Three qubits on a chain with YY coupling, and one mode with rotating-wave coupling

With Pauli matrices X, Y, Z and an untruncated oscillator a, in units of a's quantum,
H = 0.5(Z₁ + Z₂ + Z₃) − 0.5(Y₁Y₂ + Y₂Y₃) + a†a + [(0.8(X₁ − X₂ + X₃) − 0.8i(Y₁ − Y₂ + Y₃))a† + h.c.].
Bound the ground energy E from below, by sums of squares and by constraints on the ground state's moments.

Bounds are rounded outwards (lower ones down, upper ones up). Gaps and percentages come from the printed numbers, unless stated otherwise.

H is real and commutes with Z₁Z₂Z₃(−1)^(a†a) and the relabelling (3 → 1, 1 → 3). A Ritz state with up to 16 quanta gives E ≤ −6.13501, which is S ≈ 4.39 below the uncoupled level at −1.747. Dropping the square A†A with A = 0.8(X₁ − X₂ + X₃) − 0.8i(Y₁ − Y₂ + Y₃) + a leaves −3.84 − 0.78(Z₁ + Z₂ + Z₃) + 1.28(X₁X₂ − X₁X₃ − Y₁Y₃ + X₂X₃) + 0.78(Y₁Y₂ + Y₂Y₃), so E ≥ −9.1282, a gap of 0.68 S.

Any other squares A†A may be dropped too, if what remains acts on the qubits alone. Letting A combine a, a† and qubit operators of the same symmetry gives −6.8252, closing 77% of that gap. Further terms in A, the best pair first, with the runners-up in brackets:
Z₂a and Z₂a†: −6.2140, 97% closed (in their place, the pair with Z₁Z₃a would reach about −6.7699 and that with X₁X₃a −6.7784).
Z₁Z₃a and Z₁Z₃a†: −6.2012, 98% closed (in their place, the pair with Z₁Z₂Z₃a would reach about −6.2012 and that with Y₁Y₃a −6.2048).
(Z₁a + Z₃a) and (Z₁a† + Z₃a†): −6.1799, 99% closed (in their place, the pair with (Z₁Z₂a + Z₂Z₃a) would reach about −6.1799 and that with X₁Z₂X₃a −6.1989).
X₁X₃a and X₁X₃a†: −6.1521, 99% closed (in their place, the pair with Y₁Y₃a would reach about −6.1521 and that with (i(X₁Y₃a + Y₁X₃a)) −6.1538).

Pruned and rounded, such a certificate is H = R + Σ Qᵢⱼvᵢ†vⱼ, with Q positive semidefinite and given by its lower triangle:
v = (X₁ + X₃, i(Y₁ + Y₃), X₂, iY₂, X₁Z₂ + Z₂X₃, i(Y₁Z₂ + Z₂Y₃), Z₁X₂ + X₂Z₃, a, a†, Z₂a, Z₂a†),
Q = [0.175; −0.089, 0.624; −0.093, 0.052, 0.079; 0.066, −0.63, −0.061, 0.681; 0.005, 0.436, 0.055, −0.521, 0.484; 0.014, 0.003, −0.033, 0.022, −0.055, 0.031; −0.027, 0.545, 0.017, −0.547, 0.384, 0.013, 0.5; 0.16, −0.412, −0.089, 0.402, −0.247, 0.007, −0.328, 0.338; 0.031, 0.345, −0.021, −0.356, 0.26, 0.016, 0.328, −0.178, 0.236; −0.007, 0.302, 0.056, −0.37, 0.355, −0.051, 0.261, −0.178, 0.172, 0.269; −0.006, 0.293, 0.014, −0.32, 0.254, −0.008, 0.261, −0.172, 0.178, 0.178, 0.157].
Expanding reproduces H's terms with oscillators, for example:
X₁a: 0.16 + 0.031 + 0.355 + 0.254 = 0.8
iY₁a: 0.412 + 0.345 + 0.051 − 0.008 = 0.8
X₂a: −0.089 − 0.021 − 0.37 − 0.32 = −0.8
iY₂a: −0.056 + 0.014 − 0.402 − 0.356 = −0.8
a†a: 0.338 + 0.236 + 0.269 + 0.157 = 1
X₁Z₂a: −0.007 − 0.006 − 0.247 + 0.26 = 0
iY₁Z₂a: −0.302 + 0.293 − 0.007 + 0.016 = 0
Z₁X₂a: −0.328 + 0.328 = 0
iZ₁Y₂a: −0.261 + 0.261 = 0
a²: −0.178 + 0.178 = 0
What remains is R = −4.781 + 0.178(Z₁ + Z₃) − 0.01Z₂ + 0.138(X₁X₂ + X₂X₃) + 0.058(Y₁Y₂ + Y₂Y₃) − 0.194(Z₁Z₂ + Z₂Z₃) − 1.318X₁X₃ − 1.31Y₁Y₃ − Z₁Z₃ + 0.054(X₁X₂Z₃ + Z₁X₂X₃) − 0.02X₁Z₂X₃ − 0.026(Y₁Y₂Z₃ + Z₁Y₂Y₃) − 0.012Y₁Z₂Y₃, whose lowest eigenvalue gives E ≥ −6.519. This short version closes 87% of the first gap.

Allowing every A that is linear in the oscillator is the same as minimizing ⟨H⟩ over moments of degree 2 with all ⟨A†A⟩ ≥ 0, and gives −6.1468. An eigenstate also has ⟨[H, O]⟩ = 0, which that optimum violates. Of the most violated cases, these four gain most, with shares from unrounded bounds:
[H, X₁X₂X₃a] = −0.8(X₁X₂ − X₁X₃ + X₂X₃) − 0.8(X₁X₂Z₃ − X₁Z₂X₃ + Z₁X₂X₃) − X₁X₂X₃a + i(X₁X₂Y₃a + X₁Y₂X₃a + Y₁X₂X₃a) + 1.6(X₁X₂Z₃a² − X₁X₂Z₃a†a − X₁Z₂X₃a² + X₁Z₂X₃a†a + Z₁X₂X₃a² − Z₁X₂X₃a†a) has the mean 0.25. Imposed alone, it closes 31% of what is left.
[H, X₁Y₂Y₃a] = 0.8i(X₁Y₂ − X₁Y₃) − 0.8Y₂Y₃ + 0.8i(X₁Y₂Z₃ − X₁Z₂Y₃) − 0.8Z₁Y₂Y₃ + iZ₁Y₃a − i(X₁X₂Y₃a + X₁Y₂X₃a − Y₁Y₂Y₃a) − X₁Y₂Y₃a + 1.6i(X₁Y₂Z₃a² + X₁Y₂Z₃a†a − X₁Z₂Y₃a² − X₁Z₂Y₃a†a) + 1.6(Z₁Y₂Y₃a² − Z₁Y₂Y₃a†a) has the mean −0.26. Imposed alone, it closes 26% of what is left.
[H, Y₁X₂Y₃a] = 0.8i(Y₁X₂ + X₂Y₃) + 0.8Y₁Y₃ + 0.8i(Y₁X₂Z₃ + Z₁X₂Y₃) + 0.8Y₁Z₂Y₃ + i(Y₁Z₂a + Z₂Y₃a) − i(X₁X₂Y₃a + Y₁X₂X₃a − Y₁Y₂Y₃a) − Y₁X₂Y₃a + 1.6i(Y₁X₂Z₃a² + Y₁X₂Z₃a†a + Z₁X₂Y₃a² + Z₁X₂Y₃a†a) − 1.6(Y₁Z₂Y₃a² − Y₁Z₂Y₃a†a) has the mean −0.26. Imposed alone, it closes 15% of what is left.
[H, iX₁X₂Y₃a] = −0.8X₁X₂ + 0.8i(X₁Y₃ − X₂Y₃) − 0.8X₁X₂Z₃ + 0.8i(X₁Z₂Y₃ − Z₁X₂Y₃) − X₁Z₂a + X₁X₂X₃a − X₁Y₂Y₃a − Y₁X₂Y₃a − iX₁X₂Y₃a − 1.6(X₁X₂Z₃a² + X₁X₂Z₃a†a) − 1.6i(X₁Z₂Y₃a² − X₁Z₂Y₃a†a − Z₁X₂Y₃a² + Z₁X₂Y₃a†a) has the mean −0.26. Imposed alone, it closes 5.6% of what is left.
A ground state has ⟨O†[H, O]⟩ ≥ 0 as well, since O cannot lower its energy. One case limits the fourth moment:
O = a²: ⟨1.6(X₁a†²a − X₂a†²a + X₃a†²a) − 1.6i(Y₁a†²a − Y₂a†²a + Y₃a†²a) + 2a†²a²⟩ ≤ 0.

In the table O runs over the products whose commutator fits the degree, and ⟨Oᵢ†[H, Oⱼ]⟩ is a positive matrix. A row keeps the bound from a subset of its constraints if that came out higher.
constraints | moments | lower bound | gap/S | time
degree 2: squares | 67 | −6.1468 | 0.0027 | 20 ms
and [H, O] | 67 | −6.1378 | 6.4e-4 | 30 ms
and O†[H, O] | 67 | −6.1378* | 6.4e-4 | 0.1 s
degree 4: squares alone | 161 | −6.1468 | 0.0027 | 0.2 s
and O†[H, O] for O = a² | 161 | −6.1406 | 0.0013 | 90 ms
and [H, O] | 161 | −6.1370 | 4.5e-4 | 90 ms
and O†[H, O] | 161 | −6.1370* | 4.5e-4 | 2 s
*Proved, but the solver was too inaccurate to tell whether these constraints give more.
Squares of degree 4 alone gain nothing, as their quartic terms cannot cancel. The solver's residuals are bounded with the ground state's ‖aᵏψ‖ ≤ 4.8ᵏ, which follows from taking those powers for O.

With ⟨H⟩ held below the Ritz bound, the sixth row encloses these moments of the equal mixture of ground states:
moment | first row's optimum (uncertified) | proved
⟨Z₁⟩ | −0.090 | [−0.093, −0.090]
⟨Z₂⟩ | −0.092 | [−0.096, −0.093]
⟨Y₁Y₂⟩ | −0.019 | [−0.03, 0.00]
⟨X₁a⟩ | −2.175 | [−2.20, −2.16]
⟨iY₁a⟩ | −0.230 | [−0.25, −0.20]
⟨X₂a⟩ | 2.194 | [2.18, 2.22]
⟨iY₂a⟩ | 0.200 | [0.17, 0.22]
⟨a²⟩ | 4.705 | [4.65, 4.83]
⟨a†a⟩ | 5.497 | [5.44, 5.59]